Smearing bounds for an electron gas in two bands

Point charges Z fill space on a rigid background of charge density −3/(4πr_s³), with Coulomb forces, in Hartree units. We bound the ground-state energy per particle, ε, at r_s = 0.5, 1.5, 8 and 40.

Species | Fixed share | Z | Principal masses | Statistics
A | 0.7 | 1 | 1, 1, 2 | Fermi, twelve flavours
B | 0.3 | 1 | 4 | Fermi, eight flavours

Bounds are rounded outwards (lower ones down, upper ones up), and each species' trial energy is rounded up. Gaps come from the printed numbers.

Following Lieb and Narnhofer, smear each charge over a radius R, with a share Q(y) of it within yR. By Newton's theorem that lowers the repulsion, and with the self-energies Z²α/R added the electrostatic energy is positive. Here α = (1 + ∫₀¹Q²/y² dy)/2. The background costs ZβR²/(2r_s³) more, with β = ∫₀¹y² dQ. The best R = r_s∛(Zα/β) bounds the potential energy by −cZ^(5/3)/r_s, where c = (3/2)∛(α²β).

(a) The density ∝ (1 + 2y³) has Q = (1/2)y³ + (1/2)y⁶, so Q²/y² = (1/4)y⁴ + (1/2)y⁷ + (1/4)y¹⁰. Then 2α = 1 + 1/20 + 1/16 + 1/44 = 999/880, and β = 3/10 + 3/8 = 27/40. So ∛(α/β) = 0.9439 and c ≤ 0.9021.

(b) The density ∝ y³(1 + 2y²)(1 − y²) has Q = (20/11)y⁶ + (15/11)y⁸ − (24/11)y¹⁰, so Q²/y² = (400/121)y¹⁰ + (600/121)y¹² − (735/121)y¹⁴ − (720/121)y¹⁶ + (576/121)y¹⁸. Then 2α = 1 + 400/1331 + 600/1573 − 49/121 − 720/2057 + 576/2299 = 6581024/5588869, and β = 15/11 + 12/11 − 20/11 = 7/11. So ∛(α/β) = 0.9744 and c ≤ 0.9064.

(c) The density ∝ y²(1 + y)(1 − y⁶) has Q = (132/127)y⁵ + (110/127)y⁶ − (60/127)y¹¹ − (55/127)y¹², so Q²/y² = (17424/16129)y⁸ + (29040/16129)y⁹ + (12100/16129)y¹⁰ − (15840/16129)y¹⁴ − (27720/16129)y¹⁵ − (12100/16129)y¹⁶ + (3600/16129)y²⁰ + (6600/16129)y²¹ + (3025/16129)y²². Then 2α = 1 + 1936/16129 + 2904/16129 + 1100/16129 − 1056/16129 − 3465/32258 − 12100/274193 + 1200/112903 + 300/16129 + 3025/370967 = 104945807/88290146, and β = 660/889 + 165/254 − 660/1651 − 330/889 = 14355/23114. So ∛(α/β) = 0.9854 and c ≤ 0.9047.

The uniform ball has α = β = 3/5 and c = 9/10, the best of these. Ideal Fermi seas, with the masses' geometric mean, bound the kinetic energy by (0.7 × 0.20939 + 0.3 × 0.049127)/r_s² = 0.16131/r_s². From above, fermions take the best of a Fermi sea, a polarized one and a polarized determinant of Gaussians on a bcc lattice. The species are either mixed but independent, or apart in neutral domains, and the table has each one's energy per particle.

r_s | 0.5 | 1.5 | 8 | 40
ε ≥, (a) | −1.159 | −0.5298 | −0.1103 | −0.02246
ε ≥, (b) | −1.168 | −0.5326 | −0.1108 | −0.02256
ε ≥, (c) | −1.165 | −0.5315 | −0.1106 | −0.02252
ε ≥, uniform balls | −1.155 | −0.5284 | −0.1100 | −0.02240
A mixed | 0.395 (sea) | −0.0546 (sea) | −0.0492 (crystal) | −0.01534 (crystal)
B mixed | −0.189 (sea) | −0.1776 (crystal) | −0.0567 (crystal) | −0.01337 (crystal)
ε ≤, mixed | 0.220 | −0.0915 | −0.0514 | −0.01474
A apart | 0.564 (sea) | −0.0482 (sea) | −0.0519 (crystal) | −0.01697 (crystal)
B apart | −0.138 (sea) | −0.1899 (polarized) | −0.0788 (crystal) | −0.01942 (crystal)
ε ≤, apart | 0.354 | −0.0907 | −0.0599 | −0.01770
best gap/(0.9/r_s) | 76% | 73% | 45% | 21%